Five strictly correlated dipoles in a row of two model atoms

On a continuous line, the density ρ is a sum of normalized peaks, with weights 3 for exp(−|x|) and 2 for exp(−|x − 3|). Pairs at distance d repel with w = 1/d³. V is the least mean repulsion of any plan, a joint distribution of the five positions with density ρ.

Bounds on the repulsion are rounded outwards (lower ones down, upper ones up), but the terms of a sum to the nearest. Gaps come from the printed numbers.

Let N(x) be the mean number to the left of x. For falling, convex w, Seidl's plan is optimal (Colombo, De Pascale and Di Marino): draw t uniformly from (0, 1), and put the dipoles where N(x) = t, t + 1, t + 2, t + 3 and t + 4. It keeps the count in every interval as steady as whole numbers allow. Here the dipoles' territories meet at x = −0.44, 0.34, 1.70 and 3.07.

To bound its energy, cut t into K equal slices. Since w is convex, a pair's mean repulsion in a slice is at least w at its mean distance (Jensen), and at most the chord of w there, drawn across all distances that the positions' ranges allow (w at the least, if they are unbounded). For K = 5, with the chords from unrounded positions:
t | ranges of the positions | mean positions | repulsion ≥ | ≤
0 to 0.2 | −∞ to −2.05, −0.44 to −0.26, 0.34 to 0.53, 1.70 to 2.06, 3.07 to 3.30 | −3.048, −0.344, 0.431, 1.884, 3.179 | 0.051 + 0.024 + 0.008 + 0.004 + 2.148 + 0.090 + 0.023 + 0.326 + 0.048 + 0.460 ≥ 3.18 | 4.53
0.2 to 0.4 | −2.05 to −1.35, −0.26 to −0.10, 0.53 to 0.75, 2.06 to 2.38, 3.30 to 3.58 | −1.6613, −0.1767, 0.6377, 2.2252, 3.4321 | 0.306 + 0.082 + 0.017 + 0.008 + 1.851 + 0.072 + 0.021 + 0.250 + 0.046 + 0.569 ≥ 3.22 | 4.40
0.4 to 0.6 | −1.35 to −0.95, −0.10 to 0.03, 0.75 to 1.02, 2.38 to 2.65, 3.58 to 3.99 | −1.138, −0.033, 0.885, 2.521, 3.772 | 0.741 + 0.121 + 0.020 + 0.008 + 1.293 + 0.060 + 0.018 + 0.228 + 0.042 + 0.511 ≥ 3.04 | 4.09
0.6 to 0.8 | −0.95 to −0.66, 0.03 to 0.17, 1.02 to 1.34, 2.65 to 2.88, 3.99 to 4.68 | −0.80, 0.10, 1.18, 2.77, 4.30 | 1.372 + 0.129 + 0.022 + 0.008 + 0.794 + 0.053 + 0.013 + 0.249 + 0.033 + 0.279 ≥ 2.95 | 3.98
0.8 to 1 | −0.66 to −0.44, 0.17 to 0.34, 1.34 to 1.70, 2.88 to 3.07, 4.68 to ∞ | −0.546, 0.254, 1.522, 2.975, 5.681 | 1.953 + 0.113 + 0.023 + 0.004 + 0.491 + 0.050 + 0.006 + 0.326 + 0.014 + 0.050 ≥ 3.03 | 4.26

Averaging over the slices, with the last upper bound standing for V in gap/V:
K | V ≥ | V ≤ | gap/V | time
1 | 2.18 | no bound | – | 0.01 s
2 | 2.88 | 17.25 | 460% | 0.01 s
5 | 3.084 | 4.252 | 37% | 0.03 s
20 | 3.123 | 3.190 | 2.1% | 0.09 s
100 | 3.12635 | 3.12905 | 0.086% | 0.4 s
500 | 3.126476 | 3.126591 | 0.0037% | 2 s

The dual certificate is the Kantorovich potential u, whose slope at x is the leftward force from the other dipoles when one is at x. With u(−∞) = 0, uncertified and from unrounded positions:
x | ρ | N(x) | the others | u′ | u
−5 | 0.010 | 0.010 | −0.4, 0.3, 1.7, 3.1 | 0.01 | 0.02
−4 | 0.028 | 0.028 | −0.4, 0.4, 1.8, 3.1 | 0.03 | 0.04
−3 | 0.077 | 0.077 | −0.4, 0.4, 1.8, 3.2 | 0.09 | 0.10
−2 | 0.21 | 0.210 | −0.2, 0.5, 2.1, 3.3 | 0.41 | 0.30
−1 | 0.57 | 0.570 | 0.0, 1.0, 2.6, 3.9 | 3.06 | 1.55
0 | 1.5 | 1.550 | −1.0, 1.0, 2.6, 3.9 | 1.14 | 7.57
1 | 0.69 | 2.584 | −1.0, 0.0, 2.6, 3.9 | −3.01 | 2.34
2 | 0.57 | 3.165 | −2.2, −0.3, 0.5, 3.3 | 0.52 | 1.48
3 | 1.1 | 3.925 | −0.5, 0.3, 1.6, 5.7 | −0.73 | 1.92
4 | 0.40 | 4.605 | −0.9, 0.0, 1.0, 2.7 | −0.98 | 0.65
5 | 0.15 | 4.855 | −0.6, 0.2, 1.4, 2.9 | −0.19 | 0.16
6 | 0.054 | 4.946 | −0.5, 0.3, 1.6, 3.0 | −0.05 | 0.06
7 | 0.020 | 4.980 | −0.5, 0.3, 1.7, 3.1 | −0.02 | 0.03

Moving the peaks, with their shapes fixed (K = 200):
centres | V ≥ | V ≤
0, 1.5 | 7.2284 | 7.2298
0, 2.25 | 4.39892 | 4.39980
0, 4.5 | 2.27205 | 2.27264
0, 6 | 2.06925 | 2.06981